BC₂¹⁶⁺ as a scalene triangle: a two-sided bound from Temple's inequality, with the next level bounded by Sturmians

An electron moves around these fixed nuclei, with positions (x, y, z) in bohr:
  1: charge 5 at (−0.31, 0.07, 0)
  2: charge 6 at (0.01, −0.18, 0)
  3: charge 6 at (0.16, 0.14, 0)
E is the ground-state energy. In atomic units, without the constant repulsion between the nuclei, H = −∇²/2 + V, where V is the sum over the nuclei of −(charge)/(distance from the nucleus). Write Δ for ∇².
A variational calculation with many Gaussians gives E ≈ −51.50 (computed). It guides the search, but the proof does not rely on it. The task is to bound E from both sides, without a basis set. Proved bounds are rounded outwards at each step, and the window comes from the printed bounds.

Let E₁ be the next level among states that are even in z, as the lowest one is. On these states (H − E)(H − E₁) ≥ 0, as no level lies between. For a trial state with mean ⟨H⟩ < E₁ and variance σ² = ⟨H²⟩ − ⟨H⟩², that gives
  ⟨H⟩ − σ²/(E₁ − ⟨H⟩) ≤ E ≤ ⟨H⟩ (Temple's inequality).
E₁ may be replaced by a proved lower bound that is still above ⟨H⟩, but not by a variational estimate, which is too high. So first bound E₁ from below.

Let T = (k² − ∇²)/2. By the Birman–Schwinger principle, H has as many levels below −k²/2 as −kT⁻¹V has eigenvalues above k. For one nucleus of charge Z, that operator's eigenvalues are Z/n, and its eigenfunctions are the Sturmians of shell n, which are hydrogen-like orbitals that all have the exponent k. Keep the shells n ≤ N on each nucleus, and raise its other eigenvalues to Z/(N + 1). In the inner product ⟨f|T|g⟩, that gives
  −kT⁻¹V ≤ C + F,
where the number C is the sum of Z/(N + 1) over the nuclei, and F is the sum of Z(1/n − 1/(N + 1)) times the projection on each shell that is kept. F has finite rank, so its eigenvalues are those of a small matrix of the Sturmians' overlaps. These are polynomials times exponentials, such as (1 + kR) exp(−kR) for two 1s Sturmians a distance R apart. If C plus F's second largest eigenvalue on these states is at most k, then E₁ ≥ −k²/2. Each step tries one more shell on each group of nuclei, up to N = 3, and keeps the best if it gains enough. Here are the smallest such k, rounded up, as shells are added, where N is listed for the groups of nuclei {1}, {2} and {3}:
  N | size of the matrix | C | k | F's two largest eigenvalues | −k²/2, rounded down
  1, 1, 1 | 3 | 8.500 | 11.3 | 3.311, 2.734 | −63.9
  2, 1, 1 | 6 | 7.667 | 10.9 | 3.583, 3.140 | −59.5
  1, 2, 1 | 6 | 7.500 | 10.6 | 4.190, 3.043 | −56.2 (kept)
  1, 1, 2 | 6 | 7.500 | 10.6 | 4.171, 3.089 | −56.2
  2, 2, 1 | 9 | 6.667 | 10 | 4.462, 3.324 | −50.0 (kept)
  1, 3, 1 | 12 | 7.000 | 10.4 | 4.686, 3.351 | −54.1
  1, 2, 2 | 9 | 6.500 | 10.2 | 4.747, 3.684 | −52.1
  3, 2, 1 | 15 | 6.250 | 9.92 | 4.742, 3.670 | −49.3
  2, 3, 1 | 15 | 6.167 | 9.78 | 4.975, 3.607 | −47.9
  2, 2, 2 | 12 | 5.667 | 9.33 | 5.219, 3.663 | −43.6 (kept)
  3, 2, 2 | 18 | 5.250 | 9.07 | 5.620, 3.813 | −41.2 (kept)
  2, 3, 2 | 18 | 5.167 | 9.16 | 5.736, 3.988 | −42.0
  2, 2, 3 | 18 | 5.167 | 9.23 | 5.698, 4.057 | −42.6
  3, 3, 2 | 24 | 4.750 | 8.86 | 6.174, 4.101 | −39.3 (kept)
  3, 2, 3 | 24 | 4.750 | 8.94 | 6.126, 4.189 | −40.0
  3, 3, 3 | 30 | 4.250 | 8.76 | 6.672, 4.506 | −38.4 (kept)
At k = 8.76, the condition was verified in interval arithmetic, which proves E₁ ≥ −38.4.

Terms that are alike share a coefficient, and are written as sums:
  Σ is over all the nuclei
  Σ_A is over nucleus 1
  Σ_B is over nucleus 2
  Σ_C is over nucleus 3
  Σ_K is over the pair (2, 3), 0.35 apart
  Σ_L is over the pair (1, 2), 0.41 apart
  Σ_M is over the pair (1, 3), 0.48 apart
  Σ_T is over the triple (1, 2, 3)
Inside a sum, a, b and d are the electron's distances from the first, second and third nucleus. So |∇a| = 1 and Δa = 2/a, and c = ∇a·∇b is the cosine of the angle between the directions to the two nuclei. Also r² = x² + y² + z².

Now take ψ = P, with P a combination of Slater-like functions, so that Hψ = VP − ΔP/2. The variance is the mean square of Hψ/ψ − ⟨H⟩, the deviation of the local energy. The tables of regions show where that is large, but do not steer the search. Each round scans a fixed list of functions, with exponents and constants sized from the variational calculation, skipping any that are nearly combinations of those in use. Of the candidates that do not raise ⟨H⟩ too far, it keeps the one that gives the least σ². The others shown are sampled afterwards, favouring a low σ² or ⟨H⟩ but leaving out near-ties with the one kept. These rounds are only computed, and the last state is then treated rigorously.

Using the computed E, draw an exponent at random near 0.9√(−2E), and round it. Start with equal orbitals on all the nuclei, P = Σ(exp(−9a)).
Then ⟨H⟩ ≈ −47.5 and σ² ≈ 610. Temple's correction is about 610/9.1 ≈ 67.

Round 1. The variance comes from these regions:
  region | probability | share of σ² | mean deviation there
  within 0.1 of nucleus 1 | 7% | 47% | 41
  within 0.1 of nucleus 2 | 8% | 16% | 16
  within 0.1 of nucleus 3 | 8% | 19% | 20
  in between | 69% | 17% | −8
  over 0.3 from every nucleus | 8% | 1% | −6
Some of the candidates have these Laplacians:
  f = exp(−9√(0.05 + r²)), Δf = (81r²/(0.05 + r²) + 9r²/((0.05 + r²)√(0.05 + r²)) − 27/√(0.05 + r²)) exp(−9√(0.05 + r²)).
  f = Σ_K(exp(−4.5a − 4.5b)), Δf = Σ_K((−9/a − 9/b + 40.5(1 + c)) exp(−4.5a − 4.5b)).
  f = z² exp(−9√(0.1 + r²))/(0.1 + r²), Δf = (2/(0.1 + r²) − 63z²/((0.1 + r²)√(0.1 + r²)) − 14z²/(0.1 + r²)² + 81r²z²/(0.1 + r²)² + 45r²z²/((0.1 + r²)²√(0.1 + r²)) + 8r²z²/(0.1 + r²)³) exp(−9√(0.1 + r²)).
  f = Σ_A(exp(−15a)), Δf = Σ_A((225 − 30/a) exp(−15a)).
With the coefficients that minimize σ² for each of the 90 candidates, the results include:
  function | its coefficient | ⟨H⟩ | σ²
  exp(−9√(0.05 + r²)) | 6.3 | −50.94 | 64.5
  Σ_K(exp(−4.5a − 4.5b)) | 9.3 | −50.74 | 50.6
  z² exp(−9√(0.1 + r²))/(0.1 + r²) | 16 | −47.82 | 521
  Σ_T(exp(−3a − 3b − 3d)) | 10 | −50.71 | 31.3
  Σ_A(exp(−15a)) | −0.45 | −48.89 | 359
Keep Σ_T(exp(−3a − 3b − 3d)). Rounded, P = Σ(exp(−9a)) + 10 Σ_T(exp(−3a − 3b − 3d)).
Then ⟨H⟩ ≈ −50.7 and σ² ≈ 31. Temple's correction is about 31/12 ≈ 2.6.

Round 2. The variance comes from these regions:
  region | probability | share of σ² | mean deviation there
  within 0.1 of nucleus 1 | 4% | 48% | 14
  within 0.1 of nucleus 2 | 6% | 14% | −8
  within 0.1 of nucleus 3 | 4% | 4% | −5
  in between | 76% | 33% | 0.2
  over 0.3 from every nucleus | 10% | 1% | 0.2
Some of the candidates have these Laplacians:
  f = x² exp(−15√(0.05 + r²)), Δf = (2 + 225r²x²/(0.05 + r²) + 15r²x²/((0.05 + r²)√(0.05 + r²)) − 105x²/√(0.05 + r²)) exp(−15√(0.05 + r²)).
  f = Σ_C(exp(−30a)), Δf = Σ_C((900 − 60/a) exp(−30a)).
  f = Σ_M(exp(−7.2a − 1.8b)), Δf = Σ_M((−14.4/a − 3.6/b + 3.24(17 + 8c)) exp(−7.2a − 1.8b)).
  f = Σ_L(exp(−7.5a − 7.5b)), Δf = Σ_L((−15/a − 15/b + 112.5(1 + c)) exp(−7.5a − 7.5b)).
  f = Σ_M(exp(−9a)/(0.5 + b)), Δf = Σ_M((−18/(a(0.5 + b)) + 81/(0.5 + b) − 2/(b(0.5 + b)²) + 18c/(0.5 + b)² + 2/(0.5 + b)³) exp(−9a)).
  f = Σ_L(exp(−7.2a − 1.8b)), Δf = Σ_L((−14.4/a − 3.6/b + 3.24(17 + 8c)) exp(−7.2a − 1.8b)).
With the coefficients that minimize σ² for each of the 89 candidates, the results include:
  function | its coefficient | ⟨H⟩ | σ²
  x² exp(−15√(0.05 + r²)) | 92 | −50.70 | 30.5
  Σ_C(exp(−30a)) | no gain (meaning under about 1%)
  Σ_M(exp(−7.2a − 1.8b)) | −1.9 | −51.36 | 11.5
  Σ_L(exp(−7.5a − 7.5b)) | −2.9 | −50.80 | 28.6
  Σ_M(exp(−9a)/(0.5 + b)) | −0.64 | −51.28 | 9.97
  Σ_L(exp(−7.2a − 1.8b)) | −1.6 | −51.31 | 12.7
Keep Σ_M(exp(−9a)/(0.5 + b)). Rounded, P = Σ(exp(−9a)) + 7 Σ_T(exp(−3a − 3b − 3d)) − 0.64 Σ_M(exp(−9a)/(0.5 + b)).
Then ⟨H⟩ ≈ −51.30 and σ² ≈ 10. Temple's correction is about 10/13 ≈ 0.77.

Round 3. The variance comes from these regions:
  region | probability | share of σ² | mean deviation there
  within 0.1 of nucleus 1 | 2% | 2% | 0.6
  within 0.1 of nucleus 2 | 7% | 9% | −1.9
  within 0.1 of nucleus 3 | 6% | 24% | 1
  in between | 75% | 62% | within ±0.05
  over 0.3 from every nucleus | 10% | 3% | 0.8
Some of the candidates have these Laplacians:
  f = Σ_K(exp(−4.5a − 4.5b)/(a + b)), Δf = Σ_K((−9/(a(a + b)) − 9/(b(a + b)) + 40.5(1 + c)/(a + b) − 2/(a(a + b)²) − 2/(b(a + b)²) + 18(1 + c)/(a + b)² + 4(1 + c)/(a + b)³) exp(−4.5a − 4.5b)).
  f = Σ_K(exp(−7.2a − 1.8b)), Δf = Σ_K((−14.4/a − 3.6/b + 3.24(17 + 8c)) exp(−7.2a − 1.8b)).
  f = z² exp(−9√(0.05 + r²))/(0.05 + r²), Δf = (2/(0.05 + r²) − 63z²/((0.05 + r²)√(0.05 + r²)) − 14z²/(0.05 + r²)² + 81r²z²/(0.05 + r²)² + 45r²z²/((0.05 + r²)²√(0.05 + r²)) + 8r²z²/(0.05 + r²)³) exp(−9√(0.05 + r²)).
  f = Σ_K(ab exp(−7.5a − 7.5b)), Δf = Σ_K((2a/b + 2b/a − 15a(2 + c) − 15b(2 + c) + 2c + 112.5ab(1 + c)) exp(−7.5a − 7.5b)).
With the coefficients that minimize σ² for each of the 88 candidates, the results include:
  function | its coefficient | ⟨H⟩ | σ²
  Σ_K(exp(−4.5a − 4.5b)/(a + b)) | 0.10 | −51.305 | 9.51
  Σ_K(exp(−7.2a − 1.8b)) | 0.83 | −51.354 | 7.17
  z² exp(−9√(0.05 + r²))/(0.05 + r²) | no gain
  Σ_K(exp(−4.5a − 4.5b)) | 1.8 | −51.447 | 4.66
  Σ_K(ab exp(−7.5a − 7.5b)) | 48 | −51.454 | 4.78
  Σ_L(exp(−7.5a − 7.5b)) | −1.0 | −51.294 | 9.42
Keep Σ_K(exp(−4.5a − 4.5b)). Rounded, P = Σ(exp(−9a)) + 6 Σ_T(exp(−3a − 3b − 3d)) − 0.6 Σ_M(exp(−9a)/(0.5 + b)) + 2 Σ_K(exp(−4.5a − 4.5b)).
Then ⟨H⟩ ≈ −51.44 and σ² ≈ 4.7. Temple's correction is about 4.7/13 ≈ 0.36.

Round 4. The variance comes from these regions:
  region | probability | share of σ² | mean deviation there
  within 0.1 of nucleus 1 | 2% | 7% | −0.6
  within 0.1 of nucleus 2 | 7% | 13% | −2.1
  within 0.1 of nucleus 3 | 6% | 15% | 0.5
  in between | 75% | 63% | 0.1
  over 0.3 from every nucleus | 10% | 2% | 0.5
Some of the candidates have these Laplacians:
  f = Σ_K((b² − a²) exp(−30b)), Δf = Σ_K((60a²/b − 180b − 900a² + 120ac + 900b²) exp(−30b)).
  f = Σ_L((b − a) exp(−9b)), Δf = Σ_L((−2/a + 2/b − 36 + 18a/b − 81a + 81b + 18c) exp(−9b)).
  f = Σ_K(exp(−4.5a − 9b)), Δf = Σ_K((−9/a − 18/b + 101.25 + 81c) exp(−4.5a − 9b)).
  f = Σ_A(exp(−9a)/(0.5 + a)), Δf = Σ_A((−18/(a(0.5 + a)) + 81/(0.5 + a) − 2/(a(0.5 + a)²) + 18/(0.5 + a)² + 2/(0.5 + a)³) exp(−9a)).
With the coefficients that minimize σ² for each of the 87 candidates, the results include:
  function | its coefficient | ⟨H⟩ | σ²
  Σ_K((b² − a²) exp(−30b)) | 0.35 | −51.458 | 3.61
  Σ_L((b − a) exp(−9b)) | −0.13 | −51.450 | 4.51
  Σ_K(exp(−4.5a − 9b)) | −0.83 | −51.472 | 3.24
  Σ_K(exp(−7.2a − 1.8b)) | 0.41 | −51.460 | 4.11
  Σ_A(exp(−9a)/(0.5 + a)) | −0.13 | −51.441 | 4.38
  Σ_K(exp(−4.5a − 4.5b)/(a + b)) | −0.28 | −51.466 | 2.90
Keep Σ_K(exp(−4.5a − 4.5b)/(a + b)). Rounded, P = Σ(exp(−9a)) + 5 Σ_T(exp(−3a − 3b − 3d)) − 0.64 Σ_M(exp(−9a)/(0.5 + b)) + 2.7 Σ_K(exp(−4.5a − 4.5b)) − 0.3 Σ_K(exp(−4.5a − 4.5b)/(a + b)).
Then ⟨H⟩ ≈ −51.47 and σ² ≈ 2.9. Temple's correction is about 2.9/13 ≈ 0.22.

Round 5. The variance comes from these regions:
  region | probability | share of σ² | mean deviation there
  within 0.1 of nucleus 1 | 2% | 15% | −2
  within 0.1 of nucleus 2 | 7% | 14% | −2.2
  within 0.1 of nucleus 3 | 6% | 15% | 0.4
  in between | 75% | 49% | 0.1
  over 0.3 from every nucleus | 10% | 7% | 1.0
Some of the candidates have these Laplacians:
  f = y² exp(−9√(0.05 + r²))/(0.05 + r²), Δf = (2/(0.05 + r²) − 63y²/((0.05 + r²)√(0.05 + r²)) − 14y²/(0.05 + r²)² + 81r²y²/(0.05 + r²)² + 45r²y²/((0.05 + r²)²√(0.05 + r²)) + 8r²y²/(0.05 + r²)³) exp(−9√(0.05 + r²)).
  f = Σ_C(exp(−9a)/(0.2 + a)), Δf = Σ_C((−18/(a(0.2 + a)) + 81/(0.2 + a) − 2/(a(0.2 + a)²) + 18/(0.2 + a)² + 2/(0.2 + a)³) exp(−9a)).
  f = Σ_L(a² exp(−9b)), Δf = Σ_L((6 − 18a²/b + 81a² − 36ac) exp(−9b)).
  f = exp(−15√(0.1 + r²)), Δf = (225r²/(0.1 + r²) + 15r²/((0.1 + r²)√(0.1 + r²)) − 45/√(0.1 + r²)) exp(−15√(0.1 + r²)).
  f = r² exp(−9√(0.05 + r²)), Δf = (6 + 81r⁴/(0.05 + r²) + 9r⁴/((0.05 + r²)√(0.05 + r²)) − 63r²/√(0.05 + r²)) exp(−9√(0.05 + r²)).
With the coefficients that minimize σ² for each of the 86 candidates, the results include:
  function | its coefficient | ⟨H⟩ | σ²
  y² exp(−9√(0.05 + r²))/(0.05 + r²) | 0.90 | −51.473 | 2.38
  Σ_C(exp(−9a)/(0.2 + a)) | −0.015 | −51.475 | 2.41
  Σ_L(a² exp(−9b)) | 0.32 | −51.471 | 2.75
  exp(−15√(0.1 + r²)) | −18 | −51.464 | 1.90
  Σ_K(exp(−7.2a − 1.8b)) | 0.38 | −51.482 | 2.37
  exp(−9√(0.05 + r²)) | −2.4 | −51.476 | 1.39
  r² exp(−9√(0.05 + r²)) | no gain
Keep exp(−9√(0.05 + r²)). Rounded, P = Σ(exp(−9a)) + 7.7 Σ_T(exp(−3a − 3b − 3d)) − 0.65 Σ_M(exp(−9a)/(0.5 + b)) + 3.8 Σ_K(exp(−4.5a − 4.5b)) − 0.4 Σ_K(exp(−4.5a − 4.5b)/(a + b)) − 2.4 exp(−9√(0.05 + r²)).
Then ⟨H⟩ ≈ −51.48 and σ² ≈ 1.4. Temple's correction is about 1.4/13 ≈ 0.11.

Round 6. The variance comes from these regions:
  region | probability | share of σ² | mean deviation there
  within 0.1 of nucleus 1 | 2% | 7% | −1.1
  within 0.1 of nucleus 2 | 7% | 17% | −1.6
  within 0.1 of nucleus 3 | 6% | 13% | 0.9
  in between | 75% | 51% | within ±0.05
  over 0.3 from every nucleus | 10% | 12% | 1.0
Some of the candidates have these Laplacians:
  f = Σ_B(a exp(−30a)), Δf = Σ_B((2/a − 120 + 900a) exp(−30a)).
  f = Σ_K(exp(−1.8a − 7.2b)), Δf = Σ_K((−3.6/a − 14.4/b + 3.24(17 + 8c)) exp(−1.8a − 7.2b)).
  f = Σ_L(exp(−4.5a − 9b)), Δf = Σ_L((−9/a − 18/b + 101.25 + 81c) exp(−4.5a − 9b)).
  f = Σ_B(exp(−15a)), Δf = Σ_B((225 − 30/a) exp(−15a)).
  f = Σ_M(a exp(−9b)), Δf = Σ_M((2/a − 18a/b + 81a − 18c) exp(−9b)).
With the coefficients that minimize σ² for each of the 85 candidates, the results include:
  function | its coefficient | ⟨H⟩ | σ²
  Σ_B(a exp(−30a)) | no gain
  Σ_K(exp(−1.8a − 7.2b)) | −0.30 | −51.488 | 1.06
  Σ_K(exp(−7.2a − 1.8b)) | 0.38 | −51.491 | 0.976
  Σ_L(exp(−4.5a − 9b)) | 0.31 | −51.481 | 1.30
  Σ_B(exp(−15a)) | 0.028 | −51.477 | 1.32
  Σ_M(a exp(−9b)) | −0.19 | −51.485 | 1.18
Keep Σ_K(exp(−7.2a − 1.8b)). Rounded, P = Σ(exp(−9a)) + 8 Σ_T(exp(−3a − 3b − 3d)) − 0.63 Σ_M(exp(−9a)/(0.5 + b)) + 3.7 Σ_K(exp(−4.5a − 4.5b)) − 0.42 Σ_K(exp(−4.5a − 4.5b)/(a + b)) − 2.4 exp(−9√(0.05 + r²)) + 0.4 Σ_K(exp(−7.2a − 1.8b)).
Then ⟨H⟩ ≈ −51.490 and σ² ≈ 0.99. Temple's correction is about 0.99/13 ≈ 0.076.
One more round still finds a gain, but only six rounds were planned, so stop here.

For the last state kept, integration with interval arithmetic on boxes, with separate bounds at the nuclei and far away, gives −51.4976 ≤ ⟨H⟩ ≤ −51.4830 and σ² ≤ 1.01. Temple's correction is at most 1.01/13.0 ≤ 0.0777, which proves −51.5753 ≤ E ≤ −51.4830, a window of 0.092.